Two-electron density-matrix bounds for TiCH₂⁺, (5e, 8o)

The model geometry is planar Cs, with these bond lengths in Å: Ti–C 1.77; C–H1 1.15; C–H2 1.10. Angles: H1–C–H2 114°, H1–C–Ti 83°. H is the Coulomb Hamiltonian of 5 electrons in the 8 natural orbitals of a ²A′ CASSCF/cc-pVDZ solution, with 12 inner orbitals (10 a′, 2 a″) kept full. This finite model is defined by its integrals in double precision, and its lower bounds say nothing about the continuum.

Orbitals (Cs labels; main atomic weights; outer means beyond the valence shells):
1 (a′): σ(Ti–C); C 2p 48%, Ti 3d 29%
2 (a″): π(Ti–C); C 2p 50%, Ti 3d 49%
3 (a′): Ti 3d
4 (a″): π*(Ti–C); Ti 3d 50%, C 2p 48%
5 (a′): σ*(Ti–C); Ti 3d 60%, C 2p 19%
6 (a′): partly outer
7 (a′), 8 (a″): outer

The determinant Φ with occupations |22100000⟩ and unpaired spins up lies at −887.0994 hartree. E is H's lowest doublet eigenvalue, in millihartree (mEh) from there, and −E will be called the correlation energy. How closely does each positivity condition bound E, and what does it forbid?

Energy bounds are rounded outwards (lower ones down, upper ones up). The gaps and percentages that follow come from the printed numbers, and are rounded down where marked ≥.

⟨H⟩ is linear in the one- and two-electron density matrices (the moments), so its minimum under conditions that every state obeys is a lower bound, here certified in interval arithmetic. The minimizing moments are called the optimum. With annihilators a, occupations n = a†a and their total N, ⟨B†B⟩ ≥ 0 for any linear combination B of monomials aa (D), a†a† (Q) or a†a (G). For aaa (T1) or a†aa (T2), the three-electron terms cancel in ⟨B†B + BB†⟩ ≥ 0. T2′ is ⟨B†B + CC†⟩ ≥ 0, where C is of type a†aa and B adds single annihilators to it. The moments are averaged over the doublet (Ψ's below, too), and obey the sum rules ⟨S²⟩ = 3/4 and ⟨X(N − 5)⟩ = 0 for X = 1 or a†a. So the 5 electrons form 4 singlet and 6 triplet pairs, and the 11 holes 35/2 and 75/2. The 583 distinct moments fill blocks of these sizes.
operators | A′ | A″
D, Q, spin 0 | 21 | 15
D, Q, spin 1 | 13 | 15
G, spin 0 | 34 | 30
G, spin 1 | 34 | 30
T1, spin 1/2 | 85 | 83
T1, spin 3/2 | 25 | 31
T2, spin 1/2 | 260 | 252
T2, spin 3/2 | 110 | 114

H couples Φ by V = 161 mEh to a function with occupations |20120000⟩ that lies Δ = 468 above it, so those two alone reach about Δ/2 − √(V² + Δ²/4) = −50. Full CI (510 ²A′ functions) gives a state Ψ with the leading weights |22100000⟩ 0.875, |20120000⟩ 0.048, |11111000⟩ 0.029, |21110000⟩ 0.014, |02102000⟩ 0.0086, |21010100⟩ 0.0036 and occupations 1.928, 1.838, 0.991, 0.155, 0.063, 0.010, 0.008, 0.006. Ψ proves E ≤ −122.861 and is numerically exact, so a lower bound's gap to that is its own slack. Among cheaper upper bounds, CISD (106 functions) gives −111.3, CISDT (307 functions) gives −118.3 and CISDTQ (471 functions) gives −122.52, with excitations counted by orbital occupations.

In the ladder, Pauli caps each spin orbital at one electron. An eigenvalue is the least value of a condition's mean square over B with coefficients of norm 1, and the last column has those below −10⁻⁵ of the next two conditions, at each optimum.
conditions | E ≥ | gap | gap over −E | seconds | eigenvalues
D | −1065 | 942.139 | 767% | 0.07 | Q −1.4, G −3.6
D+Pauli | −1035 | 912.139 | 742% | 0.08 | Q −0.93, G −2.0
DQ | −604 | 481.139 | 392% | 0.1 | G −1.0, T1 −0.40
DG | −135.90 | 13.039 | 11% | 0.2 | Q −0.042, T1 −0.044
DQG | −135.23 | 12.369 | 10% | 0.2 | T1 −0.019, T2 −0.029
DQG+T1 | −132.74 | 9.879 | 8.0% | 0.5 | T2 −0.0059, T2′ −0.0086
DQG+T2 | −126.98 | 4.119 | 3.4% | 3.2 | T1 −0.00076, T2′ −0.0031
DQG+T1+T2 | −126.95 | 4.089 | 3.3% | 3.7 | T2′ −0.0031
DQG+T1+T2′ | −124.543 | 1.682 | 1.4% | 3.8 | –

D alone lets orbital 3 [Ti 3d] hold 2.30 electrons, and Pauli closes 3.2% of the D gap.

The D+Pauli optimum violates Q, for example on orbital 1 [σ(Ti–C)]. For B = a†₁↑a†₁↓, B†B = (1−n₁↑)(1−n₁↓) = 1 − n₁↑ − n₁↓ + n₁↑n₁↓ has the mean 0.015 in Ψ, but −0.674 in that optimum. In all, Q closes 47% of the D+Pauli gap. Imposing this inequality alone gives E ≥ −1016, or 4.4% of the gain from Q.

The DQ optimum violates G, for example on orbitals 1 [σ(Ti–C)] and 3 [Ti 3d]. Take B₁ = a†₁↑a₃↑ and B₂ = a†₁↓a₃↓.
rounded mean of | Ψ | DQ
B₁†B₁ = (1−n₁↑)n₃↑ = n₃↑ − n₁↑n₃↑ | 0.018 | −0.034
B₂†B₂ = (1−n₁↓)n₃↓ = n₃↓ − n₁↓n₃↓ | 0.018 | −0.034
B₁†B₂ = a†₃↑a₁↑a†₁↓a₃↓ = −a†₁↓a†₃↑a₃↓a₁↑ | 0.002 | −0.093
The last column's −0.034 for B₁ is already impossible, and the cross term makes it worse. For B = B₁ + B₂, ⟨B†B⟩ = −0.034 − 0.034 − 2×0.093 = −0.254, against 0.040 in Ψ. In all, G closes 97% of the DQ gap. Imposing this 2×2 block alone gains next to nothing. All of G on these 2 orbitals gives E ≥ −601, or 0.6% of the gain from G.

The DG optimum violates Q, for example on orbitals 1 [σ(Ti–C)] and 3 [Ti 3d]. Take B₁ = a†₁↑a†₁↓ and B₂ = a†₃↑a†₃↓.
rounded mean of | Ψ | DG
B₁†B₁ = (1−n₁↑)(1−n₁↓) = 1 − n₁↑ − n₁↓ + n₁↑n₁↓ | 0.015 | 0.018
B₂†B₂ = (1−n₃↑)(1−n₃↓) = 1 − n₃↑ − n₃↓ + n₃↑n₃↓ | 0.009 | 0.007
B₁†B₂ = a₁↓a₁↑a†₃↑a†₃↓ = a†₃↑a†₃↓a₁↓a₁↑ | 0.000 | −0.029
In the last column the cross term's size exceeds the Cauchy–Schwarz limit √(0.018×0.007) = 0.011. For B = B₁ + B₂, ⟨B†B⟩ = 0.018 + 0.007 − 2×0.029 = −0.033, against 0.024 in Ψ. In all, Q closes 5.1% of the DG gap. Imposing this 2×2 block alone gives E ≥ −135.84, or 9.0% of the gain from Q. All of Q on these 2 orbitals gives E ≥ −135.84, or 9.0% of that gain.

The DQG optimum violates T1, for example on orbitals 2 [π(Ti–C)], 3 [Ti 3d] and 4 [π*(Ti–C)]. Take B₁ = a₄↑a₃↓a₃↑ and B₂ = a₄↑a₂↓a₂↑ (braces are anticommutators).
rounded mean of | Ψ | DQG
{B₁†, B₁} = n₃↑n₃↓n₄↑ + (1−n₃↑)(1−n₃↓)(1−n₄↑) = 1 − n₃↑ − n₃↓ − n₄↑ + n₃↑n₃↓ + n₃↑n₄↑ + n₃↓n₄↑ | 0.0060 | 0.0056
{B₂†, B₂} = n₂↑n₂↓n₄↑ + (1−n₂↑)(1−n₂↓)(1−n₄↑) | 0.0029 | 0.0007
{B₁†, B₂} = [n₄↑ + (1−n₄↑)]a†₃↑a†₃↓a₂↓a₂↑ = a†₃↑a†₃↓a₂↓a₂↑ | 0.0001 | −0.0069
In the last column the cross term's size exceeds the Cauchy–Schwarz limit √(0.0056×0.0007) = 0.0020. For B = B₁ + B₂, ⟨B†B + BB†⟩ = 0.0056 + 0.0007 − 2×0.0069 = −0.0075, against 0.0091 in Ψ. In all, T1 closes 20% of the DQG gap. Imposing this 2×2 block alone gains next to nothing. All of T1 on these 3 orbitals gives E ≥ −134.58, or 26% of the gain from T1.

The DQG optimum violates T2, for example on orbitals 2 [π(Ti–C)], 3 [Ti 3d] and 4 [π*(Ti–C)]. Take B₁ = a†₃↓a₂↓a₂↑ and B₂ = a†₃↑a₄↑a₂↑.
rounded mean of | Ψ | DQG
{B₁†, B₁} = n₂↑n₂↓(1−n₃↓) + (1−n₂↑)(1−n₂↓)n₃↓ = n₃↓ + n₂↑n₂↓ − n₂↑n₃↓ − n₂↓n₃↓ | 0.474 | 0.472
{B₂†, B₂} = n₂↑(1−n₃↑)n₄↑ + (1−n₂↑)n₃↑(1−n₄↑) | 0.013 | 0.006
{B₁†, B₂} = [n₂↑ + (1−n₂↑)]a†₂↓a†₃↑a₄↑a₃↓ = a†₂↓a†₃↑a₄↑a₃↓ | 0.058 | 0.075
In the last column the cross term's size exceeds the Cauchy–Schwarz limit √(0.472×0.006) = 0.053. For B = B₁ − 5B₂, ⟨B†B + BB†⟩ = 0.472 + 25×0.006 − 10×0.075 = −0.128, against 0.219 in Ψ. In all, T2 closes 67% of the DQG gap. Imposing this 2×2 block alone gives E ≥ −135.06, or 2.1% of the gain from T2. All of T2 on these 3 orbitals gives E ≥ −134.42, or 9.8% of that gain.

The DQG+T1 optimum violates T2, for example on orbitals 1 [σ(Ti–C)], 2 [π(Ti–C)], 3 [Ti 3d] and 5 [σ*(Ti–C)]. Take B₁ = a†₃↓a₃↑a₁↑, B₂ = a†₂↓a₅↑a₂↑ and B₃ = a†₁↓a₅↑a₁↑, with {B₁†, B₂} = 0.
rounded mean of | Ψ | DQG+T1
{B₁†, B₁} = n₁↑n₃↑(1−n₃↓) + (1−n₁↑)(1−n₃↑)n₃↓ = n₃↓ + n₁↑n₃↑ − n₁↑n₃↓ − n₃↑n₃↓ | 0.4933 | 0.4918
{B₂†, B₂} = n₂↑(1−n₂↓)n₅↑ + (1−n₂↑)n₂↓(1−n₅↑) | 0.0310 | 0.0345
{B₃†, B₃} = n₁↑(1−n₁↓)n₅↑ + (1−n₁↑)n₁↓(1−n₅↑) | 0.0060 | 0.0031
{B₁†, B₃} = −[n₁↑ + (1−n₁↑)]a†₁↓a†₃↑a₅↑a₃↓ = −a†₁↓a†₃↑a₅↑a₃↓ | −0.0201 | −0.0303
{B₂†, B₃} = [n₅↑ + (1−n₅↑)]a†₁↓a†₂↑a₂↓a₁↑ = a†₁↓a†₂↑a₂↓a₁↑ | −0.0073 | −0.0102
For B = B₁ + 3B₂ + 11B₃, the last column gives ⟨B†B + BB†⟩ = 0.4918 + 9×0.0345 + 121×0.0031 − 22×0.0303 − 66×0.0102 = −0.1624, against 0.5743 in Ψ. In all, T2 closes 59% of the DQG+T1 gap. Imposing this 3×3 block alone gives E ≥ −132.69, or 0.9% of the gain from T2. All of T2 on these 4 orbitals gives E ≥ −132.68, or 1.0% of that gain.

T2′ closes 59% of the DQG+T1+T2 gap. Its eigenvalue −0.0031 at that optimum belongs to B = 0.80 a₄↑ + 0.18 a†₄↓a₂↓a₂↑ − 0.16 n₂↑a₄↑ + 0.15 a†₄↓a₄↑a₂↓ − 0.14 n₄↓a₄↑ + …

The optima's moments, here and above, are uncertified. In this selection, n with no arrow counts both spins, and S is an orbital's spin.
rounded mean of | Ψ | DQG+T1+T2′ | DQG+T1 | DQG | DQ
n₁ | 1.928 | 1.923 | 1.919 | 1.918 | 1.399
n₂ | 1.838 | 1.833 | 1.814 | 1.807 | 1.401
n₃ | 0.991 | 0.992 | 0.992 | 0.996 | 0.986
n₄ | 0.155 | 0.160 | 0.168 | 0.172 | 0.538
n₅ | 0.063 | 0.067 | 0.075 | 0.075 | 0.352
n₆ | 0.010 | 0.011 | 0.014 | 0.013 | 0.261
n₇ | 0.008 | 0.008 | 0.010 | 0.010 | 0.032
n₈ | 0.006 | 0.007 | 0.009 | 0.008 | 0.032
a†₄↑a†₄↓a₂↓a₂↑ | −0.209 | −0.209 | −0.221 | −0.233 | −0.420
a†₅↑a†₅↓a₁↓a₁↑ | −0.096 | −0.098 | −0.107 | −0.110 | −0.221
a†₇↑a†₇↓a₁↓a₁↑ | −0.030 | −0.030 | −0.040 | −0.039 | −0.038
S₁·S₅ | −0.022 | −0.022 | −0.024 | −0.025 | −0.038
S₂·S₄ | −0.019 | −0.017 | −0.019 | −0.018 | 0.001

So −124.543 ≤ E ≤ −122.861. CISD provably holds at least 111.3/135.23 ≥ 82.3% of the correlation energy by DQG, and 111.3/124.543 ≥ 89.3% by DQG+T1+T2′.